Anticommutation bounds for Ising bonds with mixed axes in a field on an 8-site fragment of the face-centred cubic lattice

With Pauli matrices X, Y, Z on 8 sites, H is the sum of
−3XᵢXⱼ on i–j = 2–6, 3–4, 3–5, 3–6, 4–6
−ZᵢZⱼ on i–j = 1–3, 2–5, 4–7, 6–8
−2YᵢYⱼ on i–j = 2–3, 3–7, 5–6, 6–7
−Zᵢ on every site
Bound its lowest eigenvalue E₀.

Bounds, including those on the stars' eigenvalues, are rounded outwards (lower ones down, upper ones up). Percentages come from the printed bounds.

The 21 terms alone give E₀ ≥ −5×3 − 12×1 − 4×2 = −35. If strings P anticommute in pairs, (Σ cP)² = Σ c². Split H into such groups, and add up their minima:
  −3X₂X₆ − Z₆Z₈ − 2Y₆Y₇ ≥ −√14
  −3X₃X₄ − Z₄Z₇ − 2Y₃Y₇ ≥ −√14
  −3X₃X₅ − Z₂Z₅ − 2Y₅Y₆ ≥ −√14
  −3X₃X₆ − Z₁Z₃ − 2Y₂Y₃ ≥ −√14
  −3X₄X₆ − Z₆ ≥ −√10
  the 7 terms left, one by one, ≥ −7
So E₀ ≥ −4×√14 − √10 − 7×1 ≥ −25.129.

Halving some terms between two groups does better:
  −3X₂X₆ − Y₂Y₃ − Z₂ ≥ −√11
  −1.5X₃X₄ − Z₄Z₇ − Y₃Y₇ ≥ −√4.25
  −1.5X₃X₄ − Y₃Y₇ − Z₃ ≥ −√4.25
  −1.5X₃X₅ − Z₂Z₅ − Y₅Y₆ ≥ −√4.25
  −1.5X₃X₅ − Y₅Y₆ − Z₅ ≥ −√4.25
  −1.5X₃X₆ − Z₁Z₃ − Y₂Y₃ ≥ −√4.25
  −1.5X₃X₆ − Z₆Z₈ − Y₆Y₇ ≥ −√4.25
  −1.5X₄X₆ − Y₆Y₇ − Z₆ ≥ −√4.25
  −1.5X₄X₆ − Z₄ ≥ −√3.25
  −Z₁ ≥ −1
  −Z₇ ≥ −1
  −Z₈ ≥ −1
So E₀ ≥ −√11 − 7×√4.25 − √3.25 − 3×1 ≥ −22.551.

Or split H into stars, each with the field on a site and half of each of its bonds. Their lowest eigenvalues are at least −1.5 for {1,8}, −2.346 for {2,5}, −5.148 for {3,6}, −3.355 for {4} and −2.501 for {7}, so E₀ ≥ −23.844.

From above, take a stabilizer state with Z₁ = Z₇ = Z₈ = X₂X₆ = X₃X₄ = X₃X₅ = X₃X₆ = +1. Then X₄X₆ = X₃X₄·X₃X₆ = +1. The other 13 terms average 0, as each anticommutes with one of these (Z₁Z₃ with X₃X₄, Z₂Z₅ with X₂X₆, Z₄Z₇ with X₃X₄, Z₆Z₈ with X₂X₆, Y₂Y₃ with X₂X₆, Y₃Y₇ with Z₇, Y₅Y₆ with X₂X₆, Y₆Y₇ with Z₇, …). So E₀ ≤ −5×3 − 3×1 = −18.

Diagonalization certifies −20.10321 ≤ E₀ ≤ −20.10320. Relative to that upper bound, the groups are 12% off, the stars 19% and the stabilizer state 10%. A moment bound minimizes ⟨H⟩ requiring only ⟨O†O⟩ ≥ 0, for O in the span of 1 and:
  the 24 single Paulis (39 moments after symmetry): E₀ ≥ −28.033, 39% off
  the 21 terms, knowing only which anticommute (Lovász): E₀ ≥ −22.306, 11% off
  the terms, with their true products (92 moments): E₀ ≥ −21.682, 7.9% off
  + all strings on a site or bond (365 moments, 0.4 s): E₀ ≥ −20.130, 0.13% off
  + products of touching terms (505 moments, 0.4 s): E₀ ≥ −20.1047, 0.0075% off
  + products of any two terms (1140 moments, 4 s): E₀ ≥ −20.10321, <0.001% off

Uncertified means of each type of term:
term | Lovász | last relaxation | a ground state
XX | 0.781 | 0.857 | 0.857
ZZ | 0.455 | 0.284 | 0.284
YY | 0.428 | 0.192 | 0.192
Z | 0.668 | 0.573 | 0.573